Gap at charge neutrality of a Dirac cone in an oblique superlattice with plane group p1

In the infinite plane, H = σ·p + U + mσz with p = −i∇ and

U = −0.2 C₃
m = 0.1 + 0.2 C₁ − 0.1 C₂
C₁ = cos x
C₂ = cos y
C₃ = sin(x − y)

The coordinates are the phases of the reciprocal basis vectors b₁ and b₂, the second anticlockwise of the first, and energies are in units of ħ|b₁| times the cone's velocity. Reciprocal vectors G = (h, j) have integer entries, and |G|² = h² + 0.5hj + 2j². Number the bands in order as …, −1, 1, …, continuing from the bare cones. Bound Δ = min E₁(k) − max E₋₁(k). Γ is the point k = 0.

Bounds, including those on ‖W‖ and |k| below, are rounded outwards (lower ones down, upper ones up). Percentages and bounds on Δ come from the printed numbers.

Subdivision bounds the two entries of W = U + mσz: −0.35 ≤ 0.1 + 0.2 C₁ − 0.1 C₂ − 0.2 C₃ ≤ 0.55 and −0.55 ≤ −0.1 − 0.2 C₁ + 0.1 C₂ − 0.2 C₃ ≤ 0.35. So ‖W‖ ≤ 0.55.

H has no lowest level, so a truncated matrix A gives no bound by itself. In the window |E| < 0.88, and for |k| ≤ 0.804, an omitted wave keeps a margin d = |G| − 0.804 − 0.55 − 0.88. If every d is positive, the omitted block of H − E has an inverse between ±1/d, even while W is being switched on. So by the Schur complement, with N states kept, bands −1 and 1 lie between levels N/2 and N/2 + 1 of A − R and the same levels of A + R, where R = Σ W|p⟩⟨p|W/d over the omitted states. A bound counts only if it falls inside the window. Where a coarse search puts the edges:

states | least d | E₋₁ at (0, 0), in A | certified | E₁ at (0, 0), in A | certified
22 | (√5 − 0.804) − 1.43 ≈ 0.002 | −0.0942 | [−0.42, 0.41] | 0.0942 | [−0.41, 0.42]
46 | (√10 − 0.804) − 1.43 ≈ 0.93 | −0.09418 | [−0.09427, −0.09409] | 0.09418 | [0.09409, 0.09427]

The zone is a polygon with corners (19/31, −14/31), (12/31, 14/31), (12/31, −17/31), (−12/31, 17/31), (−12/31, −14/31) and (−19/31, 14/31).

k | bare cones | E₋₁ | E₁
(0, 0) | 0, 0 | [−0.095, −0.094] | [0.094, 0.095]
(1/2, 0) | −0.50, 0.50 | [−0.410, −0.409] | [0.409, 0.410]
(0, 1/2) | −0.71, 0.71 | [−0.659, −0.658] | [0.658, 0.659]
(1/2, −1/2) | −0.79, 0.79 | [−0.768, −0.759] | [0.759, 0.768]
(19/31, −14/31) | −0.80, 0.80 | [−0.733, −0.728] | [0.728, 0.733]
(12/31, 14/31) | −0.80, 0.80 | [−0.737, −0.736] | [0.736, 0.737]

A is affine in k. On a triangle, the top Ritz value of A + R in the centre's states up to band −1 is convex, and so greatest at a corner. Six triangles give E₋₁ ≤ 0.130:

corners | top Ritz value there
(0, 0), (−12/31, −14/31), (−19/31, 14/31) | −0.024, −0.402, −0.408
(0, 0), (−12/31, 17/31), (−19/31, 14/31) | −0.014, −0.717, −0.703
(19/31, −14/31), (−12/31, −14/31), (0, 0) | −0.598, −0.572, −0.020
(19/31, −14/31), (−12/31, 17/31), (0, 0) | −0.120, −0.169, −0.067
(19/31, −14/31), (12/31, −17/31), (−12/31, −14/31) | −0.655, −0.719, −0.512
(19/31, −14/31), (12/31, 14/31), (−12/31, 17/31) | 0.130, −0.653, −0.377

For E₁, add to A − R a large multiple of the projector on the centre's states up to band −1. By its rank, the least eigenvalue is still at most the level that bounds E₁. That is concave, and so least at a corner. Six triangles give E₁ ≥ −0.138:

corners | least eigenvalue there
(0, 0), (−12/31, −14/31), (−19/31, 14/31) | 0.024, 0.396, 0.402
(0, 0), (−12/31, 17/31), (−19/31, 14/31) | 0.014, 0.717, 0.702
(19/31, −14/31), (−12/31, −14/31), (0, 0) | 0.595, 0.569, 0.020
(19/31, −14/31), (−12/31, 17/31), (0, 0) | 0.111, 0.160, 0.067
(19/31, −14/31), (12/31, −17/31), (−12/31, −14/31) | 0.653, 0.719, 0.507
(19/31, −14/31), (12/31, 14/31), (−12/31, 17/31) | −0.138, 0.651, 0.370

Conversely, E₋₁ ≥ −0.09427 at Γ and E₁ ≤ 0.09427 there too, so Δ ≤ 0.18854. The slack is the distance to that, as a share of its size. Now bisect the worst cell repeatedly, each half keeping its parent's bound if that is better.

triangles | max E₋₁ ≤ | min E₁ ≥ | Δ ≥ | slack | time
6 + 6 | 0.130 | −0.138 | −0.268 | 242% | 57 ms
24 + 24 | −0.040 | 0.040 | 0.080 | 58% | 0.3 s
100 + 100 | −0.0932 | 0.0932 | 0.1864 | 1.1% | 1.3 s
400 + 400 | −0.09409 | 0.09409 | 0.18818 | 0.19% | 5.6 s

So 0.18818 ≤ Δ ≤ 0.18854. Discarding the cells whose bounds rule them out puts the maximum within 0.015 of Γ and the minimum within 0.015 of Γ, up to symmetry.